Effective mass along ∇z from the ground state's density, in a tetragonal lattice with space group P4

In the infinite continuum, H = −∇² + (∇²√ρ)/√ρ has ground state √ρ, where

ρ = 1 − 0.15 C₁ − 0.2 C₂ + 0.2 C₃
C₁ = cos z
C₂ = cos x sin z + cos y sin z
C₃ = cos(2x + y) + cos(x − 2y)

The coordinates are the phases of the reciprocal basis vectors, in which ∇² = ∂x² + ∂y² + 1.5∂z². For small k along ∇z the lowest band is φ|k|². Bound φ = m/m*, which is also a mean-field condensate's superfluid fraction at this density.

Bounds are rounded outwards (lower ones down, upper ones up). Percentages come from the printed numbers.

For periodic u, the state √ρ exp(iκ(z + u)) has energy κ²J, where J = ⟨ρ|∇(z + u)|²⟩ is a mean over the cell. The best u is exact to order κ², so φ = min J/1.5. Subdividing the cell proves 0.17 ≤ ρ ≤ 1.83, so φ ≥ 0.17. By Cauchy–Schwarz, any conserved current also gives a lower bound. A uniform one gives φ ≥ 1/⟨1/ρ⟩ ≥ 0.91, and straight streamlines (Leggett) the mean of each line's harmonic mean, φ ≥ 0.96. At fixed z, ρ averages to 1 − 0.15 cos z, so the best u(z) gives the harmonic mean of that, φ ≤ 0.989.

Any u has a residual r = ∇·ρ∇(z + u), and correcting it would lower J by exactly ⟨r (−∇·ρ∇)⁻¹ r⟩. Replacing ρ there by its extremes puts the minimum between J − R/0.17 and J − R/1.83, where R = ⟨r (−∇²)⁻¹ r⟩. These twelve waves are needed, with −∇²f = tf:

wave | t | mean square
f₁ = sin z | 1.5 | 1/2
f₂ = cos x cos z + cos y cos z | 2.5 | 1/2
f₃ = cos x + cos y | 1 | 1
f₄ = cos x cos y cos z | 3.5 | 1/8
f₅ = cos 2x cos z + cos 2y cos z | 5.5 | 1/2
f₆ = sin 2z | 6 | 1/2
f₇ = cos(2x + y) sin z + cos(x − 2y) sin z | 6.5 | 1/2
f₈ = cos x cos 2z + cos y cos 2z | 7 | 1/2
f₉ = cos x cos y sin 2z | 8 | 1/8
f₁₀ = cos 2x cos 2y cos z | 9.5 | 1/8
f₁₁ = cos 2x sin 2z + cos 2y sin 2z | 10 | 1/2
f₁₂ = cos(3x + y) cos z + cos(x − 3y) cos z | 11.5 | 1/2

∇z·∇C₁ = −1.5 f₁, ∇z·∇C₂ = 1.5 f₂ and ∇z·∇C₃ = 0. So u = 0 has r = 0.225 f₁ − 0.3 f₂ and R = 0.225²×(1/2)/1.5 + 0.3²×(1/2)/2.5 ≈ 0.03488, giving 0.863 ≤ φ ≤ 0.988, which gains nothing from below. Next vary u in f₁ and f₂.

−∇·(C₁∇f₁) = (3/2) f₆
−∇·(C₂∇f₁) = −(3/2) f₈
−∇·(C₃∇f₁) = (3/2) f₇
−∇·(C₁∇f₂) = (1/2) f₃ + 2 f₈
−∇·(C₂∇f₂) = (3/2) f₆ + 4 f₉ + (5/4) f₁₁
−∇·(C₃∇f₂) = (1/2) f₄ + (3/4) f₅ + (7/2) f₁₀ + (9/4) f₁₂

With coefficients c₁ and c₂, J = 1.5 − 0.225 c₁ + 0.3 c₂ + 0.75 c₁² + 1.25 c₂². Near its minimum, u = 0.15 f₁ − 0.12 f₂ has J ≈ 1.46513 and
r = −0.009 f₃ + 0.012 f₄ + 0.018 f₅ − 0.00225 f₆ − 0.045 f₇ − 0.081 f₈ − 0.096 f₉ + 0.084 f₁₀ − 0.03 f₁₁ + 0.054 f₁₂.
Then R ≈ 0.00115 (its largest parts being 41% from f₈, 14% from f₇ and 13% from f₉), so 0.9722 ≤ φ ≤ 0.9764. The best u has the symmetry of ∇z·∇ρ, and all such waves up to a cutoff give:

symmetrized waves in u | J/1.5 ≤ | φ ≥ | φ ≤ | width/(1 − φ) | time
6 with t ≤ 2.5 | 0.9767 | 0.9724 | 0.9764 | 17% | 0.9 ms
15 with t ≤ 6 | 0.9767 | 0.9725 | 0.9763 | 16% | 0.9 ms
37 with t ≤ 11 | 0.97603 | 0.97529 | 0.97597 | 2.8% | 1 ms
83 with t ≤ 19.5 | 0.975889 | 0.975838 | 0.975885 | 0.19% | 2 ms
185 with t ≤ 35 | 0.9758781 | 0.9758728 | 0.9758776 | 0.020% | 5 ms
410 with t ≤ 60 | 0.97587678 | 0.97587635 | 0.97587674 | 0.0016% | 12 ms

So 1.02471957 ≤ m*/m ≤ 1.02471999. Second order in ρ − 1 gives 1 − 0.03488/1.5, which is provably too high, by about 3.6% of 1 − φ. Along ∇x, φ lies in [0.9747, 0.9748], so that direction is heavier.

Changing the modulation gives:

ρ | second order | certified φ
1 − 0.075 C₁ − 0.1 C₂ + 0.1 C₃ | 0.9942 | [0.9941, 0.9942]
1 − 0.2 C₂ + 0.2 C₃ | 0.9880 | [0.9875, 0.9876]
1 − 0.15 C₁ + 0.2 C₃ | 0.9888 | [0.9885, 0.9886]
1 − 0.15 C₁ − 0.2 C₂ | 0.9768 | [0.9762, 0.9763]